The lowest band of a two-dimensional electron in a reversing magnetic field

H = −∂²/∂x² + (−i∂/∂y − A(x))² + V(x) acts in the continuum plane. The field B = A′ is 2 for x < 0, −2 for 0 < x < 1 and 1 for x > 1, and A(0) = 0. V is −0.5 for 0 < x < 1, and otherwise 0. Enclose E, the bottom of the spectrum.

Bounds are rounded outwards (lower ones down, upper ones up), and the least values of G and the parabolas' minima are rounded down. Gaps come from the printed numbers.

Here A = 2x, −2x and x − 3 in turn. For ψ = e^(iky)f(x), the potential for f is (A − k)² + V, with lowest level E(k). The commutator of the two velocities gives H ≥ −B + V ≥ −2. Keeping some kinetic energy, H ≥ −0.96∂²/∂x² + 0.2B + V, a potential with steps 0.4, −0.9 and 0.2 whose spectrum starts above 0.023.

From above, take f = 21 + 8x − 4x² on −1.5 < x < 3.5, and 0 elsewhere.
x | ∫f² | ∫f′² | ∫Af² | ∫A²f²
−1.5 to 0 | 1359/5 | 312 | −4563/20 | 10287/35
0 to 1 | 8423/15 | 64/3 | −8891/15 | 84764/105
1 to 3.5 | 2500/3 | 1000/3 | −8125/8 | 20625/14
The best k is ⟨A⟩ ≈ −1.1019, with energy 0.4000 + 1.5446 − 1.2142 − 0.1685 (the last from V), so E ≤ 0.562.

At k = −1.1, for any continuous F, expanding ∫(f′ + Ff)² ≥ 0 bounds E(k) by the least of G = F′ − F² + (A + 1.1)² + V.
x | F | G | least
below −1 | 0.2 + 1.6x | 2.77 + 3.76x + 1.44x² | 0.315
−1 to −0.75 | 0.04 + 1.44x | 2.6484 + 4.2848x + 1.9264x² | 0.290
−0.75 to −0.5 | −0.14 + 1.2x | 2.3904 + 4.736x + 2.56x² | 0.278
−0.5 to −0.25 | −0.34 + 0.8x | 1.8944 + 4.944x + 3.36x² | 0.262
−0.25 to 0 | −0.49 + 0.2x | 1.1699 + 4.596x + 3.96x² | 0.268
0 to 0.25 | −0.49 + 0.56x | 1.0299 − 3.8512x + 3.6864x² | 0.297
0.25 to 0.5 | −0.55 + 0.8x | 1.2075 − 3.52x + 3.36x² | 0.287
0.5 to 0.75 | −0.55 + 0.8x | 1.2075 − 3.52x + 3.36x² | 0.285
0.75 to 1 | −0.43 + 0.64x | 1.1651 − 3.8496x + 3.5904x² | 0.297
1 to 1.25 | 0.33 − 0.12x | 3.3811 − 3.7208x + 0.9856x² | 0.270
1.25 to 1.5 | −0.02 + 0.16x | 3.7696 − 3.7936x + 0.9744x² | 0.271
1.5 to 1.75 | −0.32 + 0.36x | 3.8676 − 3.5696x + 0.8704x² | 0.286
1.75 to 2 | −0.46 + 0.44x | 3.8384 − 3.3952x + 0.8064x² | 0.273
2 to 2.25 | −0.46 + 0.44x | 3.8384 − 3.3952x + 0.8064x² | 0.264
2.25 to 2.5 | −0.46 + 0.44x | 3.8384 − 3.3952x + 0.8064x² | 0.281
above 2.5 | −1.61 + 0.9x | 1.9179 − 0.902x + 0.19x² | 0.850
So E(−1.1) ≥ 0.262, against an uncertified estimate of 0.468.

Outside −6 ≤ k ≤ 4, |A − k| ≥ 4 for 0 ≤ x ≤ 1. Any zero of A − k then has 2.5 magnetic lengths of uniform field on each side. Cut out with Neumann ends, that oscillator starts above 0.98|B|, and the potential is higher everywhere else, so E(k) ≥ 0.98. In between, E(k) − k² is a minimum of functions linear in k, so it's concave and lies above its chords. Fine step potentials bound E(k) at each node:
k | E(k) ≥ | parabola below E back to the last node (rounded) | its minimum
−6 | 1.999 | – | –
−4.5 | 1.999 | k² + 10.5000k + 28.9990 | 1.436 at −5.25
−3 | 1.985 | k² + 7.4907k + 15.4570 | 1.429 at −3.75
−1.6 | 0.634 | k² + 3.6350k + 3.8900 | 0.586 at −1.82
−1.2 | 0.471 | k² + 2.3925k + 1.9020 | 0.471 at −1.2
−1 | 0.477 | k² + 2.2300k + 1.7070 | 0.463 at −1.12
−0.8 | 0.538 | k² + 2.1050k + 1.5820 | 0.477 at −1
−0.1 | 0.944 | k² + 1.4800k + 1.0820 | 0.534 at −0.74
1 | 0.999 | k² − 0.8500k + 0.8490 | 0.668 at 0.43
1.7 | 0.999 | k² − 2.7000k + 2.6990 | 0.876 at 1.35
2.5 | 0.999 | k² − 4.2000k + 5.2490 | 0.839 at 2.10
3.2 | 0.999 | k² − 5.7000k + 8.9990 | 0.876 at 2.85
4 | 0.999 | k² − 7.2000k + 13.7990 | 0.839 at 3.60
The weakest stretch, −1.2 to −1, gives E ≥ 0.463.

Finite elements at k = −1.122 give E ≤ 0.46720. Adding nodes where the bound is weakest, with each E(k) bounded to five places:
nodes | weakest k | lower | gap/max abs(B) | seconds
2 | −0.95 | −24 | 12 | 0.9
4 | −3.35 | −5.1 | 2.8 | 1
7 | −4.50 | −0.26 | 0.36 | 2
11 | −0.81 | 0.441 | 0.013 | 3
16 | −1.12 | 0.46706 | 7.0e-5 | 5
With 16 nodes, the parabolas stay above the unrounded upper bound outside [−1.14, −1.1], so any minimizing k lies there.

At k = −1.122, ⟨x⟩ ≈ 0.94, ⟨(A − k)²⟩ ≈ 0.357 and E″ ≈ 1.4, and the regions hold 0.16466, 0.36929 and 0.46605 of the state (uncertified). The band dips at least 0.532 below the bulk Landau level 1.